Spectral gap of a quantum graph with 13 vertices and 21 wires

The wires are AB, AC, AD, AI, BE, BH, CE, CL, DE, DF, DG, EH, EK, FJ, FM, GI, GK, HI, HJ, IJ, IK of length 1. The Hamiltonian is −d²/dx², with ψ continuous and outgoing slopes that add up to zero at each vertex, so λ₁ = 0. Bound the gap λ₂. Then enclose the next levels.

Bounds are rounded outwards (lower ones down, upper ones up). Percentages and ratios come from the printed bounds.

Cutting CL or FM disconnects the graph, so rearrangement compares it only with an interval of the same length 21 (Nicaise): λ₂ ≥ π²/441 ≥ 0.0223.

From above, take ψ linear on each wire, with A = −2, B = −2, C = −6, D = 1, E = −2, F = 7, G = 1, H = 0, I = 1, J = 4, K = 0, L = −9, M = 10.

wire | ℓ | ∫ψ′² | ∫ψ | ∫ψ²
AB | 1 | 0 | −2 | 4
AC | 1 | 16 | −4 | 52/3
AD | 1 | 9 | −1/2 | 1
AI | 1 | 9 | −1/2 | 1
BE | 1 | 0 | −2 | 4
BH | 1 | 4 | −1 | 4/3
CE | 1 | 16 | −4 | 52/3
CL | 1 | 9 | −15/2 | 57
DE | 1 | 9 | −1/2 | 1
DF | 1 | 36 | 4 | 19
DG | 1 | 0 | 1 | 1
EH | 1 | 4 | −1 | 4/3
EK | 1 | 4 | −1 | 4/3
FJ | 1 | 9 | 11/2 | 31
FM | 1 | 9 | 17/2 | 73
GI | 1 | 0 | 1 | 1
GK | 1 | 1 | 1/2 | 1/3
HI | 1 | 1 | 1/2 | 1/3
HJ | 1 | 16 | 2 | 16/3
IJ | 1 | 9 | 5/2 | 7
IK | 1 | 1 | 1/2 | 1/3
all | 21 | 162 | 2 | 245

With its mean removed, λ₂ ≤ 162/(245 − 2²/21) = 3402/5141 ≤ 0.6618.

On all such functions, ∫ψ′² − 0.63∫ψ² has the diagonal (3.16, 2.37, 2.37, 3.16, 3.95, 2.37, 2.37, 3.16, 3.95, 2.37, 2.37, 0.79, 0.79) and the off-diagonals −1.105 for ℓ = 1. Of its pivots 3.16, 1.98, 1.91, 2.59, 1.38, 1.54, 1.10, −4.20, 8.96, 2.84, 2.66, 0.223, 0.057, one is negative, so these functions' gap exceeds 0.63. The rest of a general ψ vanishes at the vertices, adds its energy without a cross term, and costs at least π². By Cauchy–Schwarz, 1/λ₂ ≤ 1/0.63 + 1/π², so λ₂ ≥ 0.5921. Dividing the wires into equal elements, the same two arguments give:

length | nodes | lower | upper | width/upper | time
1 | 13 | 0.615 | 0.657 | 6.4% | 1 ms
1/2 | 34 | 0.6213 | 0.6314 | 1.6% | 2 ms
1/4 | 76 | 0.6227 | 0.6253 | 0.42% | 5 ms
1/8 | 160 | 0.62307 | 0.62369 | 0.099% | 20 ms

On a wire of length ℓ, a solution of energy k² is fixed by its end values, which allows an exact count. The number of levels below k² is Σ⌊kℓ/π⌋ plus the number of negative Gaussian pivots of the vertex matrix with diagonal Σ cot kℓ and off-diagonals −1/sin kℓ.

Here every kℓ is below π, so only the pivots count.

k | pivots, A to M | count
0.78941 | 3.97, 2.48, 2.38, 3.21, 1.55, 1.80, 1.04, −11.1, 9.76, 3.37, 3.23, 0.246, 5.3×10⁻⁵ | 1
0.78943 | 3.97, 2.48, 2.37, 3.21, 1.55, 1.80, 1.04, −11.1, 9.75, 3.37, 3.23, 0.246, −5.2×10⁻⁵ | 2

The count alone gives 0.623168 ≤ λ₂ ≤ 0.623200, and its lower bound is 28 times the first one.

The same count encloses the next levels, here beside Friedlander's lower bound (nπ/42)² and the levels ((n − 1)π/21)² of an interval, which are no bound in general.

n | Friedlander | interval | lower | upper
3 | 0.0503 | 0.0895 | 0.8825 | 0.8826
4 | 0.0895 | 0.201 | 1.272 | 1.273
5 | 0.139 | 0.358 | 1.601 | 1.603
6 | 0.201 | 0.560 | 1.973 | 1.974
7 | 0.274 | 0.806 | 2.518 | 2.519
8 | 0.358 | 1.10 | 3.161 | 3.162
9 | 0.453 | 1.43 | 3.703 | 3.704
10 | 0.559 | 1.81 | 4.406 | 4.408
11 | 0.676 | 2.24 | 4.588 | 4.589
12 | 0.805 | 2.71 | 5.677 | 5.679